Testing a 2-RDM bound against second-order perturbation theory: 8 electrons in 7 orbitals of the cation [CH+]=NO with its N–O bond stretched to 1.45 Å

The cation CH₂NO⁺ (SMILES [CH+]=NO), with its N–O bond stretched from 1.24 to 1.45 Å. It lies in the xy plane. Bond lengths in Å: C–N 1.14. We keep 8 electrons in 7 localized RHF/cc-pVDZ orbitals, and freeze the other 14. Filled in the mean field: 1 = sp(O), 2 = σ(N–O), 3 = π(C–N), 4 = πz(C–N). Empty: 5 = σ*(N–O), 6 = π*(C–N), 7 = πz*(C–N).

H = Σ h_pq E_pq + ½ Σ (pq|rs)(E_pq E_rs − δ_qr E_ps), where E_pq = a_p†a_q + b_p†b_q, and a and b annihilate up and down electrons. Our bounds are for this finite model, defined by these rounded integrals, with h_pq = h_qp, (pq|rs) = (qp|rs) = (rs|pq) and all others zero. Repulsion integrals under 8 were replaced by their mean field. All energies are in millihartree.
h11 = −4166, h22 = −4782, h33 = −3862, h44 = −3837, h55 = −3981, h66 = −3222, h77 = −3255, h12 = −280, h13 = −95, h15 = 265, h16 = −30, h23 = −13, h25 = −175, h26 = 45, h36 = 565, h47 = 573, h56 = −25
(11|11) = 917, (11|22) = 528, (11|33) = 270, (11|44) = 266, (11|55) = 645, (11|66) = 256, (11|77) = 260, (22|22) = 754, (22|33) = 457, (22|44) = 451, (22|55) = 705, (22|66) = 413, (22|77) = 420, (33|33) = 571, (33|44) = 522, (33|55) = 416, (33|66) = 530, (33|77) = 494, (44|44) = 568, (44|55) = 410, (44|66) = 494, (44|77) = 532, (55|55) = 749, (55|66) = 378, (55|77) = 386, (66|66) = 551, (66|77) = 505, (77|77) = 547
(12|12) = 33, (15|15) = 69, (16|16) = 10, (23|23) = 28, (24|24) = 26, (25|25) = 204, (26|26) = 27, (27|27) = 27, (34|34) = 24, (35|35) = 17, (36|36) = 150, (37|37) = 15, (45|45) = 17, (46|46) = 15, (47|47) = 152, (56|56) = 19, (57|57) = 20, (67|67) = 22
(11|12) = 18, (11|13) = 10, (11|16) = 69, (11|23) = 10, (11|25) = −176, (11|26) = −17, (11|36) = −61, (11|47) = −61, (22|12) = 41, (22|13) = 17, (22|15) = −69, (22|16) = 10, (22|25) = 39, (22|26) = −12, (22|36) = −147, (22|47) = −148, (33|15) = −36, (33|16) = −19, (33|25) = 122, (33|36) = −68, (33|47) = −59, (44|15) = −36, (44|16) = −17, (44|25) = 121, (44|36) = −53, (44|47) = −63, (55|12) = 32, (55|13) = 14, (55|15) = −47, (55|16) = 27, (55|25) = −53, (55|26) = −12, (55|36) = −128, (55|47) = −129, (66|15) = −31, (66|16) = −22, (66|25) = 104, (77|15) = −32, (77|16) = −18, (77|25) = 104, (77|36) = −8
(12|15) = −43, (12|25) = −17, (13|36) = −12, (13|47) = −10, (15|36) = 14, (15|47) = 14, (16|25) = −25, (23|26) = −25, (23|35) = 21, (23|56) = −21, (24|27) = −25, (24|45) = 20, (24|57) = −21, (25|36) = −54, (25|47) = −55, (26|35) = −19, (26|56) = 22, (27|45) = −19, (27|57) = 22, (34|67) = 19, (35|56) = −17, (36|47) = 121, (37|46) = 15, (45|57) = −17

To see why a bound on the energy E of the lowest singlet is loose, we weaken the correlation. Let F = Σ ε_p n_p, where ε is the diagonal of the Fock matrix, and replace H by F + λ(H − F). Does the bound get the energy right to second order in λ, and which conditions make it do so? The variational 2-RDM (two-electron reduced density matrix) lower bound, or bootstrap, is a semidefinite program. Its unknowns are the one- and two-body moments (expectation values), and it minimizes ⟨H⟩ under conditions that the true state meets. The moments that it finds, the minimizer, need not be those of any state. They can be taken real, and averaged over spin rotations and the changes of orbitals' signs that leave H unchanged. We start with the sum rules ⟨N⟩ = 8, ⟨E_pq N⟩ = 8⟨E_pq⟩ and ⟨S²⟩ = 0, and with ⟨O†O⟩ ≥ 0 for every O that removes two electrons (the P condition), adds two (Q) or moves one (G). At each step we try further conditions, shortlist them by their results, and from that list keep the cheapest that gains at least half as much as the best, as λ → 0 when we aim at weak coupling and otherwise at λ = 1.

For orbital 1, say, α1 = a1†a1, β1 = b1†b1, α1′ = 1 − α1, n1 = E11, m1 = 2 − n1, S1 is its spin, and z1, s1 and d1 project on zero, single and double occupation. A configuration lists the number of electrons in each orbital. The upper bound comes from a trial state, here the lowest singlet eigenvector, at −20842.997. Its main configurations, with their weights rounded down, are 2222000 92.0%, 2211011 2.0%, 2220002 1.5%, 2202020 1.5%, 2022200 1.3%, 2121101 0.29%. Numbers are computed in floating point unless they are called proved. Proved bounds are rounded outwards. Unproved energies and gains can be off by 1 in their last digit, as we round them so that they add up. Working uses the printed numbers, an expectation value given without working uses the unrounded moments, and a 0 may be a small number rounded.

The ε_p = h_pp + Σ_i [2(pp|ii) − (pi|pi)], summed over filled i, are −1154, −1243, −845, −841, 64, −38 and −37. The mean-field determinant has ⟨H⟩ = −20730.
Second-order perturbation theory lowers the energy by λ² times the sum over excitations of a squared matrix element divided by the rise in F. That is 4(121² − 121·15 + 15²)/1611 ≈ 32.40 for 34→67, 204²/2614 ≈ 15.92 for 22→55, 152²/1608 ≈ 14.37 for 44→77, 150²/1614 ≈ 13.94 for 33→66, 4(55² − (−55)·(−19) + 19²)/2111 ≈ 4.44 for 24→57, 4(54² − (−54)·(−19) + 19²)/2114 ≈ 4.26 for 23→56, 69²/2436 ≈ 1.95 for 11→55, 4·25²/2423 ≈ 1.03 for 12→56 and 2.03 for the rest, which add up to 90.34.

At λ = 1, ½ and ¼, the lowest singlet's energy less the determinant's, divided by λ², is −112.997, −98.691 and −94.041. The gaps that P, Q and G leave, divided by λ², are 8.628, 4.690 and 3.691. Their limit as λ → 0 comes from another semidefinite program, for the first- and second-order changes in the moments, and is 3.178. It isn't zero, so P, Q and G get even the second-order energy wrong.

Step 1. We aim at weak coupling, and look at λ = ¼, with the lowest eigenvector there as the trial state. We show a few of the moments, rounded, in units of 10⁻⁶. We mostly pick ones that differ a lot from the trial state's, or that a test below depends on.
moment | meaning | trial state | minimizer
m1n5 | holes in sp(O) times electrons in σ*(N–O) | 290 | 358
m2n5 | holes in σ(N–O) times electrons in σ*(N–O) | 2077 | 2444
m3n5 | holes in π(C–N) times electrons in σ*(N–O) | 165 | 798
n5n6 | electrons in σ*(N–O) times electrons in π*(C–N) | 172 | 767
n5n7 | electrons in σ*(N–O) times electrons in πz*(C–N) | 150 | 938
E52² | a pair from σ(N–O) to σ*(N–O) | −42288 | −45855
E63E74 | electrons from π(C–N) to π*(C–N) and from πz(C–N) to πz*(C–N) | −71192 | −73724
Against the trial state, the minimizer changes the terms of H that move no electrons by +0.255. Among the others, it saves most on moving a pair from σ(N–O) to σ*(N–O) (−0.182), then two electrons from π(C–N) and πz(C–N) to π*(C–N) and πz*(C–N) (−0.143).
With K = n5 + n6 + n7 electrons excited, ⟨K(K − 1)⟩/⟨K⟩ would be 1 for double excitations alone. It is 1.01 in the trial state and 1.45 in the minimizer, whose excitations come in larger bunches.

To leading order, a double excitation's probability is the square of its amplitude, the moment that moves two electrons from given filled to given empty spin orbitals. So the sum of those squares, divided by half the number of excited electrons, should be at most 1 to that order. It is 0.997 in the trial state and 1.045 in the minimizer, which gets more amplitude than it pays for in excited electrons.

To find the numbered tests, we scan thousands of simple inequalities at the minimizer, and pick a few that it breaks, favouring short ones with a large estimated gain.

(1) X = α1′ + α2′ − α5 takes integer values, so X(X − 1) ≥ 0.
⟨½X(X − 1)⟩ = ⟨α5 + α1′α2′ − α1′α5 − α2′α5⟩ = 706 + 23 − 96 − 653 = −20, which is impossible. The trial state gives 25.9.

(2) X = m1 + m2 − n5, or 4 less the electrons in sp(O), σ(N–O) and σ*(N–O), takes integer values, so X² ≥ X.
⟨X⟩ = ⟨m1 + m2 − n5⟩ = 212 + 1307 − 1412 = 107
⟨X²⟩ = ⟨m1 + m2 + n5 + 2 z1 + 2 z2 + 2 d5 + 2 m1m2 − 2 m1n5 − 2 m2n5⟩ = 212 + 1307 + 1412 + 2(98) + 2(575) + 2(609) + 2(79) − 2(358) − 2(2444) = 49
⟨½X(X − 1)⟩ = ½(49) − ½(107) = −29, which is impossible. The trial state gives 50.

Erdahl's T1 condition is ⟨O†O + OO†⟩ ≥ 0 for any sum O of products of three annihilators. The three-body terms cancel. T2 is like T1, but for products of a creator followed by two annihilators. T2′ extends T2 by letting each of its two squares add its own single annihilators, on any of the same orbitals, to O. Braces limit O to some orbitals. Three sets in braces give the orbitals for each of O's three factors. Doublet or quartet limits O to that spin. We can ask that a few orbitals have a positive reduced density matrix, with only the electron numbers and spins that the other orbitals can complete. Its higher moments are new unknowns, shared with any other condition on those orbitals.
A condition's cost is its number of Lagrange multipliers: one for an equation or inequality, and r(r + 1)/2 for each spin block with r rows, which makes 3724 for P, Q and G.
Several candidates are chosen in advance, with each factor on all the filled or all the empty orbitals. They include two blocks of T2′ that we already expect, together, to get the second order right. To search for good orbitals for another condition, we estimate the gains of many choices at the λ that we look at, solve with up to three of the most promising, and list the best at that λ. Other candidates may just take the orbitals of a numbered test. In all we solve with 17 conditions, and list 12.
condition | cost | gap/λ² at 1 | at ½ | at ¼ | as λ → 0
density matrix of {1,2,5} | 105 | 8.487 | 4.492 | 3.476 | 2.966
T2 on {1,2,5} | 423 | 8.615 | 4.623 | 3.611 | 3.062
quartet T1 | 630 | 8.563 | 4.554 | 3.561 | 3.121
T1 on {1,2,3,4}{5,6,7}{5,6,7} | 744 | 6.791 | 3.053 | 2.273 | 1.968
density matrix of {2,4,5,7} | 902 | 6.552 | 2.886 | 2.107 | 1.783
T2′ on {2,4,5,7}†{2,4}{5,7} | 956 | 7.401 | 3.226 | 2.414 | 2.075
T2 on {5,6,7}†{1,2,3,4}{1,2,3,4} | 1347 | 8.628 | 4.690 | 3.691 | 3.178
T2′ on {1,2,3,4}†{5,6,7}{5,6,7} | 1353 | 6.402 | 2.142 | 1.011 | 0.186
T2 on {2,3,5,6}†{2,5,6}{3,5,6} | 1896 | 7.101 | 3.208 | 2.395 | 2.057
T2′ on {5,6,7}†{1,2,3,4}{1,2,3,4} | 2124 | 7.076 | 2.623 | 1.374 | 0.474
T2 on {5,6,7}†{1,2,3,4}{5,6,7} | 3294 | 6.760 | 2.499 | 1.524 | 1.134
T2′ on {1,2,3,4}†{5,6,7}{5,6,7} plus T2′ on {5,6,7}†{1,2,3,4}{1,2,3,4} | 3477 | 6.288 | 1.997 | 0.863 | 0.000
The cheapest that gets the second order right, to these digits, is T2′ on {1,2,3,4}†{5,6,7}{5,6,7} plus T2′ on {5,6,7}†{1,2,3,4}{1,2,3,4}. We keep T2′ on {1,2,3,4}†{5,6,7}{5,6,7}.

Step 2. We aim at weak coupling, and look at λ = ¼, with the lowest eigenvector there as the trial state.
moment | meaning | trial state | minimizer
n5 | electrons in σ*(N–O) | 1348 | 1266
m2n5 | holes in σ(N–O) times electrons in σ*(N–O) | 2077 | 2193
m3n5 | holes in π(C–N) times electrons in σ*(N–O) | 165 | 817
n5n7 | electrons in σ*(N–O) times electrons in πz*(C–N) | 150 | 881
E63E74 | electrons from π(C–N) to π*(C–N) and from πz(C–N) to πz*(C–N) | −71192 | −71653
⟨K(K − 1)⟩/⟨K⟩ is 1.44, against 1.01 in the trial state.

The ratio of squared amplitudes to excited pairs is now 0.998.

(3) X = α1′ + β2′ − β5 takes integer values, so X(X − 1) ≥ 0.
⟨½X(X − 1)⟩ = ⟨β5 + α1′β2′ − α1′β5 − β2′β5⟩ = 633 + 18 − 75 − 602 = −26, which is impossible. The trial state gives 40.

(4) The spin of σ(N–O) can couple to σ*(N–O) only while that holds one electron, and S2·S5 is −¾ in a singlet and ¼ in a triplet. So S2·S5 ≥ −¾ s5.
⟨¾ s5 + S2·S5⟩ = ¾(190) + (−161) = −18.5, which is impossible. The trial state gives 66. Mixing in 18.5/84.5 ≈ 22% of the trial state would repair it, so alone it can close at most that much of the gap.

Three-positivity is ⟨O†O⟩ ≥ 0 for every O with terms of degree one and three, with the three-body moments as new unknowns.
We solve with 13 conditions, and list 8.
condition | cost | gap/λ² at 1 | at ½ | at ¼ | as λ → 0
(4) alone | 1 | 6.402 | 2.140 | 1.002 | 0.177
density matrix of {1,2,5} | 105 | 6.134 | 2.006 | 0.878 | 0.075
density matrix of {1,2,4,5} | 902 | 5.923 | 1.882 | 0.813 | 0.059
three-positivity on {1,2,5} | 1094 | 6.163 | 2.010 | 0.880 | 0.075
T2′ on {5,6,7}†{1,2,3,4}{1,2,3,4} | 2124 | 6.288 | 1.997 | 0.863 | 0.000
T2 on {5,6,7}†{1,2,3,4}{5,6,7} | 3294 | 5.311 | 1.496 | 0.626 | 0.090
doublet T2 on {2,3,4,5,6,7}†{2,3,6}{3,5,6} | 3570 | 5.384 | 1.777 | 0.846 | 0.177
T2′ on {1,2,3,5,6}†{2,3,6}{2,5,6} | 3705 | 5.433 | 1.750 | 0.788 | 0.097
The cheapest that gets the second order right, to these digits, is T2′ on {5,6,7}†{1,2,3,4}{1,2,3,4}. We keep the density matrix of {1,2,5}.

Step 3. We aim at full strength, and look at λ = 1. The unit is now 10⁻⁴.
moment | meaning | trial state | minimizer
m2n7 | holes in σ(N–O) times electrons in πz*(C–N) | 61 | 228
m4n7 | holes in πz(C–N) times electrons in πz*(C–N) | 952 | 1129
n5n7 | electrons in σ*(N–O) times electrons in πz*(C–N) | 65 | 228
E74 | an electron from πz(C–N) to πz*(C–N) | 98 | 85
E63E74 | electrons from π(C–N) to π*(C–N) and from πz(C–N) to πz*(C–N) | −2765 | −2989
Against the trial state, the minimizer changes the terms of H that move no electrons by +12.60. Among the others, it saves most on moving two electrons from π(C–N) and πz(C–N) to π*(C–N) and πz*(C–N) (−5.18), then an electron from πz(C–N) to πz*(C–N) (−2.29), then a pair from π(C–N) to π*(C–N) (−2.07).
⟨K(K − 1)⟩/⟨K⟩ is 1.58, against 1.13 in the trial state.

(5) This tests the amplitude for moving two electrons from σ(N–O) and σ*(N–O) to πz(C–N) and πz*(C–N) with the T1 operators u = b2a5a7, v = a4a7b7 and w = b3a6a7, writing (u,v) for ⟨u†v + vu†⟩.
(u,u) = ⟨β2α5α7 + β2′α5′α7′⟩ = ⟨β2′ − β2′α5 − β2′α7 + α5α7⟩ = 202 − 177 − 55 + 50 = 20
(v,v) = ⟨α4α7β7 + α4′α7′β7′⟩ = ⟨α4′ − α4′α7 − α4′β7 + α7β7⟩ = 342 − 336 − 229 + 222 = −1, which is already impossible
(w,w) = ⟨β3α6α7 + β3′α6′α7′⟩ = ⟨β3′ − β3′α6 − β3′α7 + α6α7⟩ = 337 − 224 − 95 + 69 = 87
(u,v) = ⟨a4†b7†b2a5⟩ = 27
(u,w) = ⟨a6†b3†b2a5⟩ = 25
(v,w) = ⟨a4†b7†b3a6⟩ = −20
For O = 2u − 2v − w, (O,O) = 4(20) + 4(−1) + 87 − 8(27) − 4(25) + 4(−20) = −233, which is impossible. The trial state gives 69. So alone it can close at most 233/302 ≈ 77% of the gap.

We solve with 10 conditions, and list 6.
condition | cost | gap/λ² at 1 | at ½ | at ¼ | as λ → 0
(5) alone | 1 | 6.041 | 1.961 | 0.864 | 0.075
T2′ on {5,6,7}†{1,2,3,4}{1,2,3,4} | 2124 | 5.961 | 1.928 | 0.835 | 0.000
T1 on {2,3,4,5,6,7} | 2695 | 4.086 | 1.227 | 0.546 | 0.075
T2 on {5,6,7}†{1,2,3,4}{5,6,7} | 3294 | 5.037 | 1.405 | 0.573 | 0.052
T2 on {2,3,4,6,7}†{2,6,7}{3,4,5} | 5130 | 5.529 | 1.733 | 0.746 | 0.075
doublet T2 on {3,4,6,7}†{2,6,7}{2,3,4,5,6,7} | 5886 | 4.946 | 1.570 | 0.711 | 0.075
The cheapest that gets the second order right, to these digits, is T2′ on {5,6,7}†{1,2,3,4}{1,2,3,4}. We keep T1 on {2,3,4,5,6,7}.

Step 4. We aim at full strength, and look at λ = 1.
moment | meaning | trial state | minimizer
m1m4 | holes in sp(O) times holes in πz(C–N) | 9 | 67
m1n6 | holes in sp(O) times electrons in π*(C–N) | 19 | 80
n5n6 | electrons in σ*(N–O) times electrons in π*(C–N) | 69 | 149
E63² | a pair from π(C–N) to π*(C–N) | −2501 | −2602
E63E74 | electrons from π(C–N) to π*(C–N) and from πz(C–N) to πz*(C–N) | −2765 | −2930
Against the trial state, the minimizer changes the terms of H that move no electrons by +8.07. Among the others, it saves most on moving two electrons from π(C–N) and πz(C–N) to π*(C–N) and πz*(C–N) (−3.98), then a pair from π(C–N) to π*(C–N) (−1.51), then a pair from πz(C–N) to πz*(C–N) (−1.48).

We solve with 6 conditions, and list 5.
condition | cost | gap/λ² at 1 | at ½ | at ¼ | as λ → 0
density matrix of {1,2,5,6} | 902 | 3.454 | 0.978 | 0.409 | 0.048
T2′ on {5,6,7}†{1,2,3,4}{1,2,3,4} | 2124 | 3.999 | 1.154 | 0.479 | 0.000
T2 on {5,6,7}†{1,2,3,4}{5,6,7} | 3294 | 4.009 | 1.117 | 0.435 | 0.051
T2 on {1,2,3,5,6} | 9150 | 3.624 | 1.035 | 0.436 | 0.053
quartet T2 | 10878 | 3.304 | 0.840 | 0.300 | 0.033
The cheapest that gets the second order right, to these digits, is T2′ on {5,6,7}†{1,2,3,4}{1,2,3,4}. We keep the density matrix of {1,2,5,6}.

At λ = 1 the gap is now 3.454, and the error in the second-order energy has gone from 3.178 to 0.048. Leaving out each addition in turn would lose 0.940, 0.000, 1.989 and 0.632 at λ = 1. For comparison, P, Q and G would leave 3.953 with all of T1 at a cost of 6958, or 0.915 with all of T2′ at a cost of 74781.

For the conditions that we kept, the Lagrange multipliers write H as a constant plus terms with nonnegative expectation values (a sum-of-squares certificate, too long to print). Rounding them and the trial state, checking in exact arithmetic and rounding the result outwards proves −20846.452 ≤ E ≤ −20842.997.
Evaluating the certificate in the trial state shows where the remaining gap is, rounded so as to add up: 0.084 in P, 0.378 in Q, 1.804 in G, 0.477 in T2′ on {1,2,3,4}†{5,6,7}{5,6,7}, 0.001 in the density matrix of {1,2,5}, 0.543 in T1 on {2,3,4,5,6,7} and 0.167 in the density matrix of {1,2,5,6}.